Stability against breakup of charges (−2, +3, +2, −3) of masses (1.5, 1, 1, 1) in a plane

Four point charges move in a continuous plane, with H = Σ pᵢ²/2mᵢ + Σᵢ<ⱼ qᵢqⱼ/rᵢⱼ and ħ = 1. Particles 1 to 4 have charges −2, +3, +2, −3 and masses 1.5, 1, 1, 1. E is the bottom of the spectrum, at zero total momentum. Labels such as 12 name groups of particles. Is there a bound state, and by how much?

All bounds are rounded outwards (lower ones down, upper ones up), with T and the required −V rounded up. Percentages come from the printed numbers and, except the first trial function's, are rounded down.

By the HVZ theorem the continuum starts at the lowest breakup into two fragments. A trial energy proves binding only against lower bounds on those. A fragment with no attraction counts as 0, and a pair with attraction −g/r and ν = 1/mᵢ + 1/mⱼ has −2g²/ν. Triples are bounded below by a verified local energy (Barta) or by their pairs. Upper bounds come from Gaussians or from their own breakups. Rounded outwards:
12: g = 6, ν = 5/3, energy −43.2
13: g = 4, ν = 5/3, energy −19.2
24: g = 9, ν = 2, energy −81
34: g = 6, ν = 2, energy −36
123: [−43.261, −43.200], not shown to be below its pair 12
124: [−82.888, −82.328], at least 1.6% below its pair 24
134: [−36.054, −36.000], not shown to be below its pair 34
234: [−81.647, −81.275], at least 0.33% below its pair 24

The breakups are:
fragments | their charges | energy
13 + 24 | 0, 0 | −100.2
124 + 3 | −2, +2 | [−82.888, −82.328]
234 + 1 | +2, −2 | [−81.647, −81.275]
12 + 34 | +1, −1 | −79.2
123 + 4 | +3, −3 | [−43.261, −43.200]
134 + 2 | −3, +3 | [−36.054, −36.000]
14 + 23 | −5, +5 | 0
The lowest is 13 + 24.

A first trial function is exp(−Σ aᵢⱼrᵢⱼ²), with a₁₂ = 0.14, a₁₃ = 9.0, a₂₄ = 32, a₃₄ = 0.095 and the rest zero. Its kinetic energy is Σaν ≈ (0.14 × 5/3 + 9.0 × 5/3 + 32 × 2 + 0.095 × 2) ≈ 79.4. Each ⟨1/r⟩ is √(2π/Ω), where Ω is the pair's resistance in a network of conductances aᵢⱼ: Ω₁₂ = 4.278, Ω₁₃ = 0.1104, Ω₁₄ = 4.285, Ω₂₃ = 4.300, Ω₂₄ = 0.03120, Ω₃₄ = 4.305. The potential energy is −6 × 1.212 − 4 × 7.544 + 6 × 1.211 + 6 × 1.209 − 9 × 14.19 − 6 × 1.208 ≈ −157.9. The total, about −78.5, is 22% short of −100.200.

Sums of such Gaussians, with every aᵢⱼ locally optimized as a random search adds terms, under a growing cap on their widths, give in ball arithmetic the upper bounds U. Margins are relative, and rounded down.
Gaussians | U | margin below −100.200 | seconds
1 | −78.6 | −21.6% | 0.07
3 | −94.9 | −5.29% | 0.2
8 | −99.6 | −0.599% | 0.5
20 | −103.375 | 3.16% | 1.1
60 | −104.450 | 4.24% | 2.8
200 | −104.578 | 4.36% | 12

U first passes −100.200 with 20 Gaussians. The system is bound, by at least 4.37. A separate splitting of H into triples gives E ≥ −119.02, so the binding energy is at most 18.9.

In the last trial state (⟨1/r⟩ is rounded so as to raise the energy, and ⟨r⟩ is uncertified):
pairs | qᵢqⱼ | ⟨1/r⟩ | ⟨r⟩ | ⟨r⟩ of the pair alone
12 | −6 | 8.7038 | 0.252 | 0.139
13 | −4 | 8.7397 | 0.220 | 0.208
14 | +6 | 5.7764 | 0.279 | –
23 | +6 | 5.4833 | 0.295 | –
24 | −9 | 16.009 | 0.131 | 0.111
34 | −6 | 7.5743 | 0.274 | 0.167
Its potential energy is thus V ≤ −209.15, and its kinetic energy is found to be T ≤ 17.495/m₁ + 40.536/m₂ + 14.160/m₃ + 38.222/m₄. For other masses the same state, best dilated, gives E ≤ −V²/(4T). That proves binding if it's below each breakup whose fragments don't have opposite charges, since a 1/r tail binds any that do. For example:
change | T | E ≤ | those breakups ≥ | verdict
m₁ × 0.8 | 107.50 | −101.72 | −98.46 (13 + 24) | bound
m₁ × 1.25 | 102.25 | −106.95 | −101.87 (13 + 24) | bound
m₂ × 0.8 | 114.72 | −95.32 | −91.20 (13 + 24) | bound
m₂ × 1.25 | 96.475 | −113.35 | −109.20 (13 + 24) | bound
m₃ × 0.8 | 108.13 | −101.13 | −97.70 (13 + 24) | bound
m₃ × 1.25 | 101.75 | −107.47 | −102.82 (13 + 24) | bound
m₄ × 0.8 | 114.14 | −95.81 | −91.20 (13 + 24) | bound
m₄ × 1.25 | 96.937 | −112.81 | −109.20 (13 + 24) | bound
At the original masses it's enough that −V ≥ 204.75 > √(4 × 104.59 × 100.200). The repulsions add up to at most 67.56 and can only raise thresholds, so they could all be 6.5% stronger.